3 to 25 fermions held together by an exponential well

N identical fermions move in the three-dimensional continuum at zero total momentum, with H = Σpᵢ²/2m + Σv(rᵢⱼ) over all pairs and v(r) = −12 exp(−r). Units are ħ = m = 1. They have two spin states. Bound the bottom E of the spectrum when these hold 2 + 1, 5 + 1, 7 + 3 or 14 + 11 particles.

Bounds are rounded outwards (lower ones down, upper ones up), with each boson energy in the summary rounded up. Gaps come from the printed numbers.

Pairs. At zero total momentum H is the sum over pairs of ap² + v with a = 2/N (Hall–Post), so an even pair is above that operator's lowest even level, and an odd pair above its lowest odd one (0 if there is none). Even pairs outnumber odd ones by at most Σ(column − row) over the Young diagram whose columns are the spin populations.
Stars. H is also half the sum, over each choice of a central particle, of the others moving independently around it in ap² + v with a = 1/(N − 1) (Lévy-Leblond). They must fill its levels by Pauli's rule. Let Fₙ be the sum of the lowest n states; labels such as 1p count the levels within a partial wave. A spin state with n particles then contributes [(N − n)Fₙ + nFₙ₋₁]/2.
Upper bounds come from determinants of oscillator orbitals, the lowest being exp(−r²/2s), filled in the order x, y, z, xx, xy, xz, yy, …. With Q quanta, their internal kinetic energy is (Q + (3/2)(N − 1))/2s, and their potential energy is a sum of Talmi integrals Iₖ, the means of v in the densities r²ᵏ exp(−r²/2s). As v is concave in r², any tangent α + λr² lies above it, and that solvable problem bounds E from the same side (envelope theory).

N = 2 + 1. At a = 2/3 the even and odd levels are at least −3.771 and −1.423. The diagram gives 0, so on average at least 1.5 of the 3 pairs are odd, and E ≥ 1.5 × (−3.771) + 1.5 × (−1.423) ≥ −7.80. At a = 1/2 the lowest states are at or above −4.323 (1s) and −1.994 (1p ×3), so E ≥ 0.5 F₂ + 2 F₁ = 0.5 × (−6.317) + 2 × (−4.323) ≥ −11.81. The determinant has Q = 1 and ⟨H⟩ = 2/s + (3/2)I₀ + (3/2)I₁. At s = 0.328, I₀, I₁, … ≈ −5.159, −3.820, so ⟨H⟩ ≈ 6.10 − 13.47 and E ≤ −7.37. The tangent at r = 1.1 has α ≈ −6.1914 and λ ≈ 1.8157, so E ≤ 3α + 4√(6λ) ≤ −5.37.

N = 5 + 1. At a = 1/3 the even and odd levels are at least −5.073 and −2.825. The diagram gives −9, so at least 12 of the 15 pairs are odd, and E ≥ 3 × (−5.073) + 12 × (−2.825) ≥ −49.12. At a = 1/5 the lowest states are at or above −5.954 (1s), −3.864 (1p ×3) and −2.851 (2s), so E ≥ 0.5 F₅ + 2.5 F₄ + 2.5 F₁ = 0.5 × (−20.397) + 2.5 × (−17.546) + 2.5 × (−5.954) ≥ −68.95. The determinant has Q = 5 and ⟨H⟩ = 6.25/s + (23/8)I₀ + (95/8)I₁ − (19/8)I₂ + (21/8)I₃. At s = 0.203, I₀, I₁, … ≈ −6.1088, −4.8188, −3.9824, −3.3810, so ⟨H⟩ ≈ 30.79 − 74.20 and E ≤ −43.41. The tangent at r = 0.973 has α ≈ −6.7418 and λ ≈ 2.3306, so E ≤ 15α + 12.5√(12λ) ≤ −35.02.

N = 7 + 3. At a = 1/5 the even and odd levels are at least −5.954 and −3.864. The diagram gives −21, so at least 33 of the 45 pairs are odd, and E ≥ 12 × (−5.954) + 33 × (−3.864) ≥ −199.0. At a = 1/9 the lowest states are at or above −6.869 (1s), −4.998 (1p ×3), −3.997 (2s) and −3.575 (1d ×5), so E ≥ 1.5 F₇ + 3.5 F₆ + 3.5 F₃ + 1.5 F₂ = 1.5 × (−33.010) + 3.5 × (−29.435) + 3.5 × (−16.865) + 1.5 × (−11.867) ≥ −229.4. The determinant has Q = 11 and ⟨H⟩ = 12.25/s + (35/4)I₀ + 29I₁ − (17/4)I₂ + (23/2)I₃. At s = 0.135, I₀, I₁, … ≈ −6.876, −5.664, −4.847, −4.241, so ⟨H⟩ ≈ 90.74 − 252.59 and E ≤ −161.8. The tangent at r = 0.827 has α ≈ −7.418 and λ ≈ 3.173, so E ≤ 45α + 24.5√(20λ) ≤ −138.6.

N = 14 + 11. At a = 2/25 the even and odd levels are at least −7.331 and −5.590. The diagram gives −135, so on average at least 217.5 of the 300 pairs are odd, and E ≥ 82.5 × (−7.331) + 217.5 × (−5.590) ≥ −1821. At a = 1/24 the lowest states are at or above −8.149 (1s), −6.658 (1p ×3), −5.776 (2s), −5.468 (1d ×5), −4.799 (2p ×3) and −4.474 (1f ×7), so E ≥ 5.5 F₁₄ + 7 F₁₃ + 7 F₁₁ + 5.5 F₁₀ = 5.5 × (−80.110) + 7 × (−75.636) + 7 × (−66.038) + 5.5 × (−61.239) ≥ −1770. The determinant has Q = 45 and ⟨H⟩ = 40.5/s + ⟨V⟩. At s = 0.0708, ⟨H⟩ ≈ 572.0 − 1941.7 and E ≤ −1369. The tangent at r = 0.667 has α ≈ −8.213 and λ ≈ 4.617, so E ≤ 300α + 81√(50λ) ≤ −1233.

Summary. The first bound puts every pair in the even level. The gap is between the best lower bound and the upper one, relative to the size of the lower bound.
N | no Pauli rule | parity | stars | upper bound | gap
2 + 1 | −11.32 | −7.80 | −11.81 | −7.37 | 5.5% (parity)
5 + 1 | −76.10 | −49.12 | −68.95 | −43.41 | 12% (parity)
7 + 3 | −268.0 | −199.0 | −229.4 | −161.8 | 19% (parity)
14 + 11 | −2200 | −1821 | −1770 | −1369 | 23% (stars)
Subtracting the energy of a Gaussian state of as many bosons proves that antisymmetry costs at least −7.80 + 11.10 = 3.30 for N = 3, −49.12 + 75.36 = 26.24 for N = 6, −199.0 + 266.2 = 67.2 for N = 10 and −1770 + 2192 = 422 for N = 25.